Certifying the spin gap of a C₁₂H₁₂ dication with one heptagon in the Hubbard model

The neutral parent is C₁₂H₁₂, with the SMILES C=CC=C1C(=C)C=CC=CC1=C. Its 12 carbons, numbered in that order, have one π orbital each, and the 12 bonds are 1–2–3–4–5–6, 7–8–9–10–11–12, 4–11 and 5–7. The Hamiltonian is H = −t Σ hᵢⱼ + U Σ nᵢ↑nᵢ↓, where hᵢⱼ = Σσ (c†ᵢσ cⱼσ + h.c.) hops along a bond. Here t = 1 and U = 1.5, so energies are in units of t.

For 10 π electrons in this finite lattice model, E(S) is the lowest energy with total spin S. Which spin lies lowest, and by how much?

Bounds are rounded outwards (lower ones down, upper ones up). Gaps and ratios come from the rounded numbers.

The Hückel levels are −2.280, −1.618, −1.532, −1.258, −0.395, −0.347, 0.276, 0.618, 1, 1.440, 1.879 and 2.217, so 10 free electrons close a shell below a gap of 0.048. Atom by atom, the frontier orbitals are (0.52, 0.21, −0.44, −0.38, 0.14, 0.37, 0.07, −0.12, −0.12, 0.07, 0.14, 0.37) at −0.395 and (0, 0, 0, 0, 0.16, 0.46, −0.41, −0.30, 0.30, 0.41, −0.16, −0.46) at −0.347. The table has the first four of the six possible spins.

S | multiplets | free electrons | E(S) ≤ (Lanczos vector)
0 | 169,884 | −14.17 | −11.479
1 | 283,140 | −14.12 | −11.548
2 | 141,570 | −12.58 | −10.406
3 | 30,030 | −10.43 | −8.745

The trial states suggest Δ = E(0) − E(1) ≈ 0.069, but a positive lower bound on Δ needs a lower bound on E(0) above −11.548. We minimize ⟨H⟩ over moments for which ⟨A†B⟩ is a positive semidefinite matrix, and verify the dual solution in interval arithmetic. The sector enters as ⟨A†Z⟩ = 0 for Z = Σnᵢ − 10 and the total Sᶻ − S and S⁺, which annihilate a multiplet's top state. Moments are averaged over the symmetry (5↔11, 6↔12, 7↔10, 8↔9). Rung 0 draws A and B from 1, cᵢσ, nᵢ, nᵢ↑nᵢ↓, cᵢ↑cᵢ↓ and the spins Sᵢ, and each later rung adds a family, all together with adjoints, spin-rotated images and i ↔ j.

rung | added | moments | seconds | E(0) ≥ | E(1) ≥ | Δ ≥ | Δ ≤
0 | – | 278 and 506 | 0.6 | −14.166 | −14.119 | −2.618 | 2.640
1 | nᵢ↓cᵢ↑ on the 12 atoms | 388 and 726 | 0.9 | −12.097 | −11.864 | −0.549 | 0.385
2 | Sᶻᵢcⱼ↑ + S⁻ᵢcⱼ↓ on the 12 bonds | 774 and 1523 | 3.8 | −11.799 | −11.690 | −0.251 | 0.211
3 | Sᶻᵢcₖ↑ + S⁻ᵢcₖ↓ on the 15 pairs i, k two bonds apart | 1563 and 3251 | 22 | −11.720 | −11.646 | −0.172 | 0.167
4 | c†ᵢσ cⱼσ′ and cᵢσ cⱼσ′ on the 12 bonds | 1953 and 4275 | 44 | −11.711 | −11.642 | −0.163 | 0.163

No rung proves Δ > 0: the last leaves 0.232 between the bounds on E(0), which is 3.4 times the expected gap. The differences of each rung's two lower bounds, −0.233, −0.109, −0.074 and −0.069 from rung 1 on, are only estimates, and rungs 1, 2, 3 and 4 have the sign opposite to the trial states'.

Fixing Sᶻ = 0 alone could never prove this order, since the triplet has such a component too. At rung 2 the bound with no condition on the spin is −11.799, against −11.799 for S = 0.

Some uncertified moments at rung 4, beside the symmetry-averaged trial states', are:

moment | S = 0, optimum | S = 0, trial | S = 1, optimum | S = 1, trial
⟨Sᶻ₁⟩ | 0.000 | 0.000 | 0.155 | 0.157
⟨Sᶻ₂⟩ | 0.000 | 0.000 | −0.005 | −0.012
⟨Sᶻ₃⟩ | 0.000 | 0.000 | 0.087 | 0.090
⟨Sᶻ₄⟩ | 0.000 | 0.000 | 0.066 | 0.068
⟨Sᶻ₅⟩ | 0.000 | 0.000 | −0.004 | −0.010
⟨Sᶻ₆⟩ | 0.000 | 0.000 | 0.225 | 0.234
⟨Sᶻ₇⟩ | 0.000 | 0.000 | 0.088 | 0.090
⟨Sᶻ₈⟩ | 0.000 | 0.000 | 0.039 | 0.034
⟨h₁₂⟩ | 1.436 | 1.548 | 1.428 | 1.448
⟨h₂₃⟩ | 1.151 | 1.060 | 1.153 | 1.148
⟨h₃₄⟩ | 1.120 | 1.220 | 1.099 | 1.099
⟨h₄₅⟩ | 0.894 | 0.884 | 0.899 | 0.902
⟨h₅₆⟩ | 1.248 | 1.161 | 1.234 | 1.240
⟨h₅₇⟩ | 1.008 | 1.067 | 1.005 | 1.001
⟨h₇₈⟩ | 1.257 | 1.210 | 1.268 | 1.285
⟨h₈₉⟩ | 1.169 | 1.205 | 1.160 | 1.163
electrons per orbital at −1.258 | 1.936 | 1.948 | 1.930 | 1.954
electrons per orbital at −0.395 | 1.061 | 1.322 | 0.997 | 0.981
electrons per orbital at −0.347 | 0.949 | 0.611 | 0.987 | 0.984
electrons per orbital at 0.276 | 0.041 | 0.088 | 0.076 | 0.046

For other values of U the first rungs give these lower bounds on Δ.

U | E(1) ≤ | E(0) ≤ | difference | rung 1 | rung 2
1 | −12.313 | −12.262 | 0.051 | −0.366 | −0.168
2 | −10.867 | −10.791 | 0.076 | −0.734 | −0.335
4 | −8.854 | −8.783 | 0.071 | −1.394 | −0.624
8 | −6.876 | −6.831 | 0.045 | −2.120 | −0.904
16 | −5.547 | −5.525 | 0.022 | −2.562 | −1.049